Relaxation of a shock in a biased exclusion process with up to 3 particles a site

A particle hops from a site with a to a neighbour with b at rate u(a)v(b) times 2/3 to the right and 1/3 to the left, where u(1…3) = 1, 1, 3 and v(0…2) = 3, 2, 1. Detailed balance makes minus the generator similar to a symmetric H = Σhᵢ on the infinite chain. Bound Δ, the infimum of its positive spectrum over finite changes to the empty chain, the full chain and the kink that is empty on the left and full on the right.

All bounds are rounded outwards (lower ones down, upper ones up). The percentage width comes from the printed bounds.

By occupations, minus the generator has these nonzero blocks on one bond:
01 10 (and 1 more with this spectrum): [[1,−1], [−2,2]], eigenvalues 0, 3
02 11 20: [[3,−3,0], [−4,6,−2], [0,−6,6]]/3, characteristic polynomial x(3x² − 15x + 16), eigenvalues 0, (15 − √33)/6, (15 + √33)/6
03 12 21 30: [[9,−9,0,0], [−2,4,−2,0], [0,−4,5,−1], [0,0,−18,18]]/3, characteristic polynomial x(3x³ − 36x² + 127x − 126), eigenvalues 0, 1.68, 3.88, 6.44
13 22 31: [[6,−6,0], [−2,3,−1], [0,−12,12]]/3, characteristic polynomial x(3x² − 21x + 34), eigenvalues 0, (21 − √33)/6, (21 + √33)/6
The largest eigenvalue of any block is at most 13/2. The slowest blocks on two bonds are
002 011 020 101 110 200: [[3,−3,0,0,0,0], [−4,9,−2,−3,0,0], [0,−6,9,0,−3,0], [0,−6,0,9,−3,0], [0,0,−4,−6,12,−2], [0,0,0,0,−6,6]]/3, characteristic polynomial x(x − 1)(x − 3)(x − 4)(3x² − 24x + 35), eigenvalues 0, 1, (12 − √39)/3, 3, 4, …
3 particles: eigenvalues 0, 0.987, 2.21, 2.77, 3.10, …
4 particles: eigenvalues 0, 0.989, 2.23, 2.49, 3.06, …
5 particles: eigenvalues 0, 0.996, 1.97, 2.67, 3.42, …
6 particles: eigenvalues 0, 1.11, 2.41, 3.55, 3.61, …
133 223 232 313 322 331: [[6,−6,0,0,0,0], [−2,6,−3,−1,0,0], [0,−6,9,0,−3,0], [0,−12,0,18,−6,0], [0,0,−6,−2,9,−1], [0,0,0,0,−12,12]]/3, characteristic polynomial x(x − 4)(3x⁴ − 48x³ + 263x² − 576x + 420), eigenvalues 0, 1.51, 2.81, 4, 4.77, …

Upper bounds. A lone particle or hole has the band w(1 − (2√2/3)cos k), with w = 3, so Δ ≤ 0.1716. A kink's sector has exactly one zero mode, so by min–max the second level of any truncation is at least Δ. The configurations …00233…, …001133…, …003233…, …0010133…, …002033…, …0012233…, …0033233… give [[6,−3,−3,0,0,0,0], [−4,15,0,−3,−2,−6,0], [−6,0,18,0,0,−9,−3], [0,−6,0,18,0,0,0], [0,−6,0,0,18,0,0], [0,−2,−2,0,0,13,0], [0,0,−6,0,0,0,18]]/3, whose lowest level is about 0.925 and whose second is at most 3.33. A droplet, a few particles in the empty chain or holes in the full one, has no zero mode, so its first level counts. It is taken up to translation, at k = 0. Keeping more and more configurations:
sector of | configurations kept | Δ ≤ | seconds, including any abandoned larger truncations
…0033… | 5, 22, 198 | 3.60, 1.98, 1.02 | 0.6
…00133… | 7, 27, 232 | 3.09, 2.14, 0.950 | 0.6
…00233… | 7, 27, 232 | 3.33, 1.73, 0.930 | 0.6
…00200… | 3, 5, 9, 15, 31 | 0.897, 0.533, 0.386, 0.347, 0.335 | 0.04
…00300… | 6, 15, 45, 120, 496 | 1.59, 0.861, 0.574, 0.503, 0.483 | 1
…003100… | 10, 31, 122, 441 | 2.29, 1.29, 0.812, 0.667 | 1
…33133… | 3, 5, 9, 15, 31 | 1.22, 0.613, 0.409, 0.359, 0.342 | 0.04
…33033… | 6, 15, 45, 120, 496 | 2.37, 1.10, 0.638, 0.533, 0.501 | 1
…330233… | 10, 31, 122, 441 | 3.16, 1.76, 0.969, 0.734 | 1

Lower bounds. Let εₘ be the least nonzero level of m consecutive terms with open ends. Terms more than 1 apart commute, so their products are ≥ 0, and ‖h‖ ≤ 13/2. Squaring the block and adding its translates, as Knabe did, then gives Δ ≥ (mεₘ − 13/2)/(m − 1), which no length below makes positive. More flexibly, a semidefinite program makes Σᵢⱼhᵢhⱼ/(m − |i − j|) − γΣhᵢ/m + Y⊗1 − 1⊗Y ≥ 0 on the block, where Y acts on the excited states of m − 1 terms, within each class of strings that they connect. Over all translates Y cancels and only distant products are missing, so H² ≥ γH and Δ ≥ γ.
m | largest matrix | εₘ ≥ | particles in it | unknowns in Y | γ | seconds
2 | 12 | 0.9872 | 3 | 14 | 0.115 | 0.06
3 | 44 | 0.6609 | 7 | 258 | 0.148 | 0.3
4 | 155 | 0.4808 | 8 | 3918 | 0.151 | 15
5 | 580 | 0.3751 | 10 | – | not run | 1

What mattered at m = 3. Each version of that inequality is limited by a worst block state (uncertified), whose products at distance 0, 1, … add up to about the best γ, in units of its energy. With Y = 0 it has 31, 48, 21% of its energy on successive terms, whereas Y forces equal shares.
version | % of its energy in the leading parts of h, by particles n on the bond | products by distance | γ
Y = 0 | n = 4: 37, n = 3: 29, n = 5: 28, n = 2: 6 | 2.492, −2.708, 0.012 | none
no products beyond distance 1 | n = 5: 35, n = 4: 20, n = 3: 18, n = 2: 14, the rest: 13 | 2.599, −2.465 | 0.133
full | n = 5: 39, n = 1: 18, n = 4: 16, n = 3: 14, the rest: 13 | 2.657, −2.515, 0.006 | 0.148

So 0.151 ≤ Δ ≤ 0.1716, a width of 12% of the upper bound.